A quadrilateral in the magnetic field B = 2

The vertices are (0, 0), (4, 0), (6, 2) and (0, 3). Bound the lowest eigenvalue λ₁ of the continuum (−i∇ − A)², with curl A = B and hard walls.

Bounds, including that on |A|, are rounded outwards (lower ones down, upper ones up). Percentages come from the printed bounds.

The flux is 2×13/2π = 4.14 quanta. Take A = B(−0.7y + 1.1, 0.3x − 0.6).

corner | A/B | squared
(0, 0) | (1.1, −0.6) | 1.57
(4, 0) | (1.1, 0.6) | 1.57
(6, 2) | (−0.3, 1.2) | 1.53
(0, 3) | (−1, −0.6) | 1.36

So |A| ≤ 1.26B, and by the triangle inequality no √λₙ moves faster than 1.26 per unit of B. If the bound so carried for level n exceeds Ritz value n − 1, Lehmann–Goerisch restores tight lower bounds below n. Each step thus spends at least one level. At B = 0, where Lehmann–Goerisch starts the chain from Liu's bound on a higher level, 1.8932 ≤ λ₁ ≤ 1.8934. Each row carries one bound to the next field, checks it against the Ritz value below it, and encloses λ₁ there.

at the old B | new B | carried bound | Ritz | λ₁
λ₃₄ ≥ 39.94 | 0.02 | (√39.94 − 0.0252)² ≥ 39.62 | λ₃₃ ≤ 38.47 | 1.893 to 1.894
λ₃₁ ≥ 36.77 | 0.08 | (√36.77 − 0.0756)² ≥ 35.85 | λ₃₀ ≤ 34.97 | 1.894 to 1.895
λ₂₉ ≥ 33.90 | 0.1 | (√33.90 − 0.0252)² ≥ 33.60 | λ₂₈ ≤ 33.06 | 1.894 to 1.895
λ₂₆ ≥ 31.15 | 0.16 | (√31.15 − 0.0756)² ≥ 30.31 | λ₂₅ ≤ 29.80 | 1.897 to 1.898
λ₂₅ ≥ 29.59 | 0.2 | (√29.59 − 0.0504)² ≥ 29.04 | λ₂₄ ≤ 28.58 | 1.899 to 1.900
λ₂₃ ≥ 27.86 | 0.22 | (√27.86 − 0.0252)² ≥ 27.59 | λ₂₂ ≤ 27.21 | 1.901 to 1.902
λ₂₂ ≥ 26.96 | 0.28 | (√26.96 − 0.0756)² ≥ 26.18 | λ₂₁ ≤ 25.25 | 1.906 to 1.907
λ₂₀ ≥ 24.69 | 0.34 | (√24.69 − 0.0756)² ≥ 23.94 | λ₁₉ ≤ 23.60 | 1.912 to 1.913
λ₁₉ ≥ 23.50 | 0.42 | (√23.50 − 0.1008)² ≥ 22.53 | λ₁₈ ≤ 22.06 | 1.922 to 1.923
λ₁₇ ≥ 21.63 | 0.5 | (√21.63 − 0.1008)² ≥ 20.70 | λ₁₆ ≤ 20.39 | 1.934 to 1.935
λ₁₆ ≥ 20.31 | 0.58 | (√20.31 − 0.1008)² ≥ 19.41 | λ₁₅ ≤ 19.26 | 1.949 to 1.950
λ₁₅ ≥ 19.19 | 0.68 | (√19.19 − 0.126)² ≥ 18.10 | λ₁₄ ≤ 17.82 | 1.969 to 1.970
λ₁₄ ≥ 17.75 | 0.8 | (√17.75 − 0.1512)² ≥ 16.49 | λ₁₃ ≤ 16.34 | 1.999 to 2.000
λ₁₃ ≥ 16.30 | 0.84 | (√16.30 − 0.0504)² ≥ 15.89 | λ₁₂ ≤ 15.80 | 2.009 to 2.010
λ₁₂ ≥ 15.71 | 0.94 | (√15.71 − 0.126)² ≥ 14.72 | λ₁₁ ≤ 14.64 | 2.039 to 2.040
λ₁₁ ≥ 14.59 | 1.04 | (√14.59 − 0.126)² ≥ 13.64 | λ₁₀ ≤ 13.43 | 2.071 to 2.072
λ₁₀ ≥ 13.40 | 1.14 | (√13.40 − 0.126)² ≥ 12.49 | λ₉ ≤ 12.42 | 2.106 to 2.107
λ₉ ≥ 12.37 | 1.26 | (√12.37 − 0.1512)² ≥ 11.32 | λ₈ ≤ 11.18 | 2.152 to 2.153
λ₈ ≥ 11.15 | 1.46 | (√11.15 − 0.252)² ≥ 9.530 | λ₇ ≤ 9.464 | 2.239 to 2.240
λ₇ ≥ 9.450 | 1.56 | (√9.450 − 0.126)² ≥ 8.691 | λ₆ ≤ 8.589 | 2.286 to 2.287
λ₆ ≥ 8.574 | 1.68 | (√8.574 − 0.1512)² ≥ 7.711 | λ₅ ≤ 7.609 | 2.346 to 2.347
λ₅ ≥ 7.607 | 1.86 | (√7.607 − 0.2268)² ≥ 6.407 | λ₄ ≤ 6.295 | 2.444 to 2.445
λ₄ ≥ 6.291 | 2 | (√6.291 − 0.1764)² ≥ 5.437 | λ₃ ≤ 4.572 | 2.52642 to 2.52644

After 23 steps with 701 quintic functions (6.5 s), 2.52642 ≤ λ₁ ≤ 2.52644, a width of 0.0032% of the magnetic shift, which is about 2.52644 − 1.8932 = 0.63324. Also 3.323 ≤ λ₂ ≤ 3.324 and 4.571 ≤ λ₃ ≤ 4.572. The Landau bound λ₁ ≥ B reaches 79% of λ₁, and the diamagnetic bound, which is the field-free 1.8932, reaches 75%. Uncertified, the field-free state has the position covariance C ≈ [0.737, −0.039; −0.039, 0.227], so its shift B² det C/tr C ≈ 0.688 in the best linear gauge is 1.09 times the true one.